Symmetry sectors of the Hubbard model on a star with four arms

The bonds ⟨ij⟩ are 1–2, 1–3, 1–4, 1–5. N electrons hop with amplitude −t, and a doubly occupied site costs U. Enclose the lowest eigenvalue E₀, and find its symmetry, for
  (a) N = 2; t = 1; U = −2 on site 1 and 6 elsewhere
  (b) N = 2; t = 1; U = 2 on site 1 and 6 elsewhere

Bounds are rounded outwards (lower ones down, upper ones up).

(a) Label an empty site 0 and a full one 2, and order the creation operators by site, ↑ before ↓. A symmetry relabels them, and reordering gives a sign. Take Sᶻ = 0, which every multiplet has. Split the 25 states by their signs under the site swap (2 3)(4 5), the site swap (2 4)(3 5) and ↑ ↔ ↓. In a sector, the amplitudes of a few configurations fix the rest, and each row below gives Hψ at one of them.

Sector (+ + +), on ↑↓000: one level, 0.

Sector (+ + −), on 20000, ↑↓000, 02000, 0↑↓00, 0↑0↓0, 0↑00↓: [[−2, −8, 0, 0, 0, 0], [−1, 0, −1, −1, −1, −1], [0, −2, 6, 0, 0, 0], [0, −2, 0, 0, 0, 0], [0, −2, 0, 0, 0, 0], [0, −2, 0, 0, 0, 0]]. Its characteristic polynomial is x⁶ − 4x⁵ − 28x⁴ + 68x³ + 72x² = x²(x⁴ − 4x³ − 28x² + 68x + 72). At x = −4.59 − u, x⁴ − 4x³ − 28x² + 68x + 72 is u⁴ + 22.36u³ + 153.4886u² + 314.58…u + 0.648…, which has no zero for u ≥ 0, and at x = −4.58 it has the other sign, about −2.48. The factor x vanishes at 0. So the lowest root lies between −4.59 and −4.58.

Sector (+ − +), on ↑↓000, 0↑0↓0, 0↑00↓: [[0, 1, 1], [2, 0, 0], [2, 0, 0]]. Each diagonal entry, less the sizes of the rest of its row, gives the start of a Gershgorin disc: −2, −2, −2. So no level is below −2.

Sector (+ − −), on ↑↓000, 02000, 0↑↓00: [[0, −1, −1], [−2, 6, 0], [−2, 0, 0]]. Gershgorin's discs start at −2, 4, −2. So no level is below −2.

Sector (− + +), on ↑↓000, 0↑↓00, 0↑00↓: [[0, 1, 1], [2, 0, 0], [2, 0, 0]]. Gershgorin's discs start at −2, −2, −2. So no level is below −2.

Sector (− + −), on ↑↓000, 02000, 0↑0↓0: [[0, −1, −1], [−2, 6, 0], [−2, 0, 0]]. Gershgorin's discs start at −2, 4, −2. So no level is below −2.

Sector (− − +), on ↑↓000, 0↑↓00, 0↑0↓0: [[0, 1, 1], [2, 0, 0], [2, 0, 0]]. Gershgorin's discs start at −2, −2, −2. So no level is below −2.

Sector (− − −), on ↑↓000, 02000, 0↑00↓: [[0, −1, −1], [−2, 6, 0], [−2, 0, 0]]. Gershgorin's discs start at −2, 4, −2. So no level is below −2.

So −4.59 ≤ E₀ ≤ −4.58, in sector (+ + −). Every level of the other sectors is at least 2.58 higher. Under ↑ ↔ ↓, total spin S has the sign (−1)^(N/2 − S), and only S = 0 and 1 occur. The spin is 0.

(b) Split the 25 states by their signs under the site swap (2 3)(4 5), the site swap (2 4)(3 5) and ↑ ↔ ↓.

Sector (+ + +), on ↑↓000: one level, 0.

Sector (+ + −), on 20000, ↑↓000, 02000, 0↑↓00, 0↑0↓0, 0↑00↓: [[2, −8, 0, 0, 0, 0], [−1, 0, −1, −1, −1, −1], [0, −2, 6, 0, 0, 0], [0, −2, 0, 0, 0, 0], [0, −2, 0, 0, 0, 0], [0, −2, 0, 0, 0, 0]]. Its polynomial is x⁶ − 8x⁵ − 4x⁴ + 100x³ − 72x² = x²(x⁴ − 8x³ − 4x² + 100x − 72). At x = −3.44 − u, x⁴ − 8x³ − 4x² + 100x − 72 is u⁴ + 21.76u³ + 149.5616u² + 319.31…u + 2.36…, and at x = −3.43 it is about −0.82. The factor x vanishes at 0. So the lowest root lies between −3.44 and −3.43.

Sector (+ − +), on ↑↓000, 0↑0↓0, 0↑00↓: [[0, 1, 1], [2, 0, 0], [2, 0, 0]]. Gershgorin's discs start at −2, −2, −2. So no level is below −2.

Sector (+ − −), on ↑↓000, 02000, 0↑↓00: [[0, −1, −1], [−2, 6, 0], [−2, 0, 0]]. Gershgorin's discs start at −2, 4, −2. So no level is below −2.

Sector (− + +), on ↑↓000, 0↑↓00, 0↑00↓: [[0, 1, 1], [2, 0, 0], [2, 0, 0]]. Gershgorin's discs start at −2, −2, −2. So no level is below −2.

Sector (− + −), on ↑↓000, 02000, 0↑0↓0: [[0, −1, −1], [−2, 6, 0], [−2, 0, 0]]. Gershgorin's discs start at −2, 4, −2. So no level is below −2.

Sector (− − +), on ↑↓000, 0↑↓00, 0↑0↓0: [[0, 1, 1], [2, 0, 0], [2, 0, 0]]. Gershgorin's discs start at −2, −2, −2. So no level is below −2.

Sector (− − −), on ↑↓000, 02000, 0↑00↓: [[0, −1, −1], [−2, 6, 0], [−2, 0, 0]]. Gershgorin's discs start at −2, 4, −2. So no level is below −2.

So −3.44 ≤ E₀ ≤ −3.43, in sector (+ + −). Every level of the other sectors is at least 1.43 higher. The spin is 0.